Is there a bond in the 10mπ state of NH⁷⁺?

An electron in ℝ³ has H = −½Δ − 7/r_A − 1/r_B in atomic units, with A and B fixed R apart. In ξ = (r_A+r_B)/R and η = (r_B−r_A)/R, the level that becomes 10m in the united atom, 10mπ, has axial angular momentum m = 1, no node in ξ and 8 nodes in η. With its energy E(R), does W = E + 7/R have a well, or dip under its limit at infinite R?

Bounds are rounded outwards (lower ones down, upper ones up), with the well's depth rounded down and distances after "good to" up. The percentage comes from the printed numbers.

The levels 2pπ, 3dπ, … differ only in η nodes and never cross. At large R the first 8 go to A's n = 2 to 9, so 10mπ ends at −49/200 on A, with n = 10 and parabolic numbers n₁ = 0, n₂ = 8. There W ≈ −0.2450 + 6/R − 120/(7R²) − 290.8/R³ (uncertified), which repels at long range through the charges 1 and 6 of the fragments.

With E = −2p²/R², 2r_Ar_B(H−E) is the sum of X = −∂(ξ²−1)∂ + 1/(ξ²−1) + p²(ξ²−1) − 8Rξ on ξ > 1 and Y = −∂(1−η²)∂ + 1/(1−η²) + p²(1−η²) − 6Rη on |η| < 1. X's lowest eigenvalue α and Y's ninth β grow with p and cancel at the level, so 10mπ lies above a trial energy exactly when α + β > 0 there. On Laguerre and Legendre series, X and Y are diagonal plus a sum of squares. Dropping the squares beyond a cut gives exact floors under α and β, and zeroing the coefficients beyond it gives ceilings.
An uncertified scan of the curve suggests three distances, and their energies the trial value W = −0.1265, where p² = 3.5R + 0.06325R²:
R = 30, p² ≈ 161.93: α ≥ −209.3 and β ≥ 210.1, so α + β ≥ 0.8.
R = 35, p² ≈ 199.98: α ≤ −244.54 and β ≤ 244.41, so α + β ≤ −0.13.
R = 40, p² ≈ 241.20: α ≥ −279.77 and β ≥ 279.89, so α + β ≥ 0.12.
So W is under −0.1265 at 35 but above it at 30 and 40, and has a minimum between. Shorter cuts at N Laguerre and L Legendre terms show how many that takes:
N | L | W(30) ≥ | W(35) ≤ | W(40) ≥ | well? | time
2 | 16 | −0.24523 | −0.10835 | −0.74043 | undecided | 10 ms
2 | 18 | −0.16457 | −0.12447 | −0.35002 | undecided | 20 ms
3 | 20 | −0.12716 | −0.12678 | −0.22671 | undecided | 20 ms
3 | 23 | −0.12425 | −0.12695 | −0.12673 | yes | 20 ms
4 | 23 | −0.12353 | −0.12699 | −0.12616 | yes | 10 ms
4 | 26 | −0.12345 | −0.12700 | −0.12609 | yes | 20 ms

Closer triples narrow it. W(33) is at least 0.00031 under W(32) and 1.1×10⁻⁵ under W(34). W(33.4) is at least 5.0×10⁻⁶ under W(33.2) and 3.6×10⁻⁶ under W(33.6). W(33.41) is at least 1.0×10⁻⁸ under W(33.4) and 1.0×10⁻⁸ under W(33.42). So a minimum lies within 0.01 of 33.41, where W ≤ −0.12717.

Here are more enclosures along 10mπ. The kinetic energy T, and W's slope, which the virial theorem gives as −(W+T)/R from unrounded values, are uncertified.
R | E | W + 49/200 | T | slope
20 | [−0.3799, −0.3798] | [0.2151, 0.2152] | 0.405 | −0.019
27 | [−0.3684, −0.3683] | [0.1358, 0.1360] | 0.277 | −0.0062
33 | [−0.3393, −0.3392] | [0.1178, 0.1180] | 0.131 | −0.00011
44.4 | [−0.2834, −0.2833] | [0.1192, 0.1194] | 0.126 | −3×10⁻⁶
53 | [−0.2730, −0.2729] | [0.1040, 0.1042] | 0.231 | −0.0017
84 | [−0.2600, −0.2599] | [0.0683, 0.0685] | 0.241 | −0.00077

To cover the gaps between these points, note that the product RE falls as R grows, with slope −T. So a floor under E at R keeps W ≥ −0.1285 inwards as far as (RE + 7)/(−0.1285):
E(44.4) ≥ −0.2834 gives RW ≥ −5.58296, good to 43.45.
E(43.45) ≥ −0.2868 gives RW ≥ −5.46146, good to 42.51.
E(42.51) ≥ −0.2905 gives RW ≥ −5.349155, good to 41.63.
E(41.63) ≥ −0.2941 gives RW ≥ −5.243383, good to 40.81.
E(40.81) ≥ −0.2975 gives RW ≥ −5.140975, good to 40.01.
E(40.01) ≥ −0.3011 gives RW ≥ −5.047011, good to 39.28.
E(39.28) ≥ −0.3044 gives RW ≥ −4.956832, good to 38.58.
E(38.58) ≥ −0.3078 gives RW ≥ −4.874924, good to 37.94.
E(37.94) ≥ −0.311 gives RW ≥ −4.79934, good to 37.35.
E(37.35) ≥ −0.314 gives RW ≥ −4.7279, good to 36.8.
In all, 31 steps reach 0, the shortest 0.32 long at R = 33.2. W ≥ −0.1274 takes 85 steps (1.2 s). W ≥ −0.12722 takes 198 steps (3.7 s).

So the least W for R ≤ 44.4 is in [−0.12722, −0.12717], a gap of 3.3% of the depth 0.00152 that comes next. Leaving the well outwards costs at least 0.00152 hartree, as W(44.4) ≥ −0.12565. Its bottom is at least 0.11 above −49/200, so this well is only metastable.